Ground-state bootstrap of an anharmonic well in a magnetic field

A spinless particle of unit mass and charge moves in ℝ³, with ħ = 1, in a uniform field B = 1 along z. H = ½(p − A)² + V, with A = ½B(−y, x, 0) and
  V = (x² − 1)² + y² + x²y² + z² + x²z².
Bound the ground energy E₀ on both sides.

Bounds, including those on trial energies, are rounded outwards (lower ones down, upper ones up). Widths, growth factors and percentages come from the printed numbers, and keep two significant digits.

Expanded,
  H = 0.5p_x² + 0.5p_y² + 0.5p_z² − 0.5xp_y + 0.5yp_x + x⁴ + x²y² + x²z² − 1.875x² + 1.125y² + z² + 1.
Means are averaged over the symmetries z → −z; (x, y) → (−x, −y); y → −y with complex conjugation. The equations of motion are
  i[H, x] = p_x + 0.5y
  i[H, y] = p_y − 0.5x
  i[H, z] = p_z
  i[H, p_x] = 0.5p_y − 4x³ − 2xy² − 2xz² + 3.75x
  i[H, p_y] = −0.5p_x − 2x²y − 2.25y
  i[H, p_z] = −2x²z − 2z
and stationarity gives
  O = xy: ⟨xp_y⟩ + ⟨yp_x⟩ − 0.5⟨x²⟩ + 0.5⟨y²⟩ = 0
  O = xp_x: ⟨p_x²⟩ + 0.5⟨xp_y⟩ + 0.5⟨yp_x⟩ − 4⟨x⁴⟩ − 2⟨x²y²⟩ − 2⟨x²z²⟩ + 3.75⟨x²⟩ = 0
  O = yp_y: ⟨p_y²⟩ − 0.5⟨xp_y⟩ − 0.5⟨yp_x⟩ − 2⟨x²y²⟩ − 2.25⟨y²⟩ = 0
  O = zp_z: ⟨p_z²⟩ − 2⟨x²z²⟩ − 2⟨z²⟩ = 0
No operator lowers the ground energy, so ⟨O†[H, O]⟩ ≥ 0:
  O = x − iy: −⟨xp_y⟩ + ⟨yp_x⟩ + 0.5⟨x²⟩ + 0.5⟨y²⟩ + 1 ≥ 0
  O = p_x + ip_y: −0.5⟨p_x²⟩ − 0.5⟨p_y²⟩ + 4⟨x³p_y⟩ − 2⟨x²yp_x⟩ + 2⟨xy²p_y⟩ + 2⟨xz²p_y⟩ − 3.75⟨xp_y⟩ − 2.25⟨yp_x⟩ + 7⟨x²⟩ + ⟨y²⟩ + ⟨z²⟩ − 0.75 ≥ 0
  O = p_x − ip_y: 0.5⟨p_x²⟩ + 0.5⟨p_y²⟩ − 4⟨x³p_y⟩ + 2⟨x²yp_x⟩ − 2⟨xy²p_y⟩ − 2⟨xz²p_y⟩ + 3.75⟨xp_y⟩ + 2.25⟨yp_x⟩ + 7⟨x²⟩ + ⟨y²⟩ + ⟨z²⟩ − 0.75 ≥ 0
  O = p_x − ix: −⟨p_x²⟩ + 0.5⟨xp_y⟩ − 0.5⟨yp_x⟩ − 4⟨x⁴⟩ − 2⟨x²y²⟩ − 2⟨x²z²⟩ + 9.75⟨x²⟩ + ⟨y²⟩ + ⟨z²⟩ − 1.375 ≥ 0
  O = p_z − iz: −⟨p_z²⟩ − 2⟨x²z²⟩ + ⟨x²⟩ − 2⟨z²⟩ + 1.5 ≥ 0
Products of x and p are Weyl-ordered.

The lowest Landau level and V ≥ 0 give E₀ ≥ 0.5. With mixed moments, H equals 1.6 + x²y² + x²z² + Σ v†Gv, where the positive pivots of G's Gaussian elimination show that it is a sum of squares:
  v = (x², 1), G = [1, −1.0475; −1.0475, 1.14], pivots ≈ 1.0, 0.043
    v†Gv = x⁴ − 2.095x² + 1.14
  v = (p_y, ip_x, iy, x), G = [0.5, −0.24, −0.74, −0.25; −0.24, 0.5, 0.25, 0.3; −0.74, 0.25, 1.125, 0.32; −0.25, 0.3, 0.32, 0.22], pivots ≈ 0.50, 0.38, 0.0010, 0.010
    v†Gv = 0.5p_x² + 0.5p_y² − 0.5xp_y + 0.5yp_x + 0.22x² + 1.125y² − 1.04
  v = (ip_z, z), G = [0.5, 0.7; 0.7, 1], pivots ≈ 0.50, 0.020
    v†Gv = 0.5p_z² + z² − 0.7
So E₀ ≥ 1.6.

By themselves, squares O†O with O above weight 2 add nothing, since their leading terms can't cancel. They count in the rows that impose both ⟨O†O⟩ ≥ 0 and ⟨O†[H, O]⟩ ≥ 0. The weights are 1 for x, y and z and 2 for each momentum. The table has the least and greatest ⟨H⟩ that the constraints allow, for all O up to a weight, from exactly checked semidefinite duals. The width between them is relative to E₀ − min V ≈ 2.68.

constraints | free moments | lower | upper | width | seconds
squares only | 14 | 1.66 | none | — | 0.07
both, weight 2 | 13 | 1.66 | 3.29 | 0.61 | 0.2
both, weight 3 | 34 | 2.666 | 2.83 | 0.061 | 0.4
both, weight 4 | 71 | 2.680092 | 2.6823 | 8.2×10⁻⁴ | 2
both, weight 5 | 139 | 2.68018486 | 2.6801876 | 1.0×10⁻⁶ | 15

A trial state with 24 oscillator states a mode gives E₀ ≤ 2.68018549. With constraints left out at weight 4, each bound's distance from the opposite end of the best interval, [2.68018486, 2.68018549], grows by the factor in brackets:

restriction | lower | upper
momenta appear in no product | 2.653 (×290) | 3.00 (×150)
no product of two momenta | 2.6791 (×12) | 2.6892 (×4.3)
no O above weight 2 mixes variables | 2.640 (×430) | 2.79 (×52)
⟨O†[H, O]⟩ ≥ 0 only to weight 3, stationarity kept | 2.666 (×150) | 2.83 (×71)
⟨O†O⟩ only to weight 3 | 2.6769 (×35) | 2.730 (×24)

With ⟨H⟩ at most the trial state's energy, the constraints bound other means, beside uncertified values.

mean of | certified at weight 4 | an optimum with squares only
L = xp_y − yp_x | [0.02064, 0.02125] | 0.20
x² + y² | [0.7239, 0.7253] | 1.35
x² − y² | [0.1614, 0.1633] | 0.73
(x² + y²)² | [0.9394, 0.9415] | not fixed

The trial states (x + iy)ᵐ exp(−(x² + y²)/4v − z²/1.2) have energies
  m = 0: 0.25/v + 103/60 − 0.45v + 4v² ≤ 2.762 at v = 0.33
  m = 1: 0.5/v + 73/60 − 0.9v + 12v² ≤ 3.690 at v = 0.29
At B = 0, weight 4 and a trial state put the ground energy in [2.59276, 2.59288], so the diamagnetic shift is in [0.087304, 0.087426]. Keeping the zero-field state adds B²⟨x² + y²⟩/8 ≈ 0.09401, which is 7.5% above the shift's upper bound. In other fields, at weight 4:

B | E₀ | ⟨xp_y − yp_x⟩
0.5 | [2.6149, 2.6185] | [0.0093, 0.0111]
1.5 | [2.7839, 2.7853] | [0.0348, 0.0372]
2 | [2.92054, 2.92136] | [0.0548, 0.0570]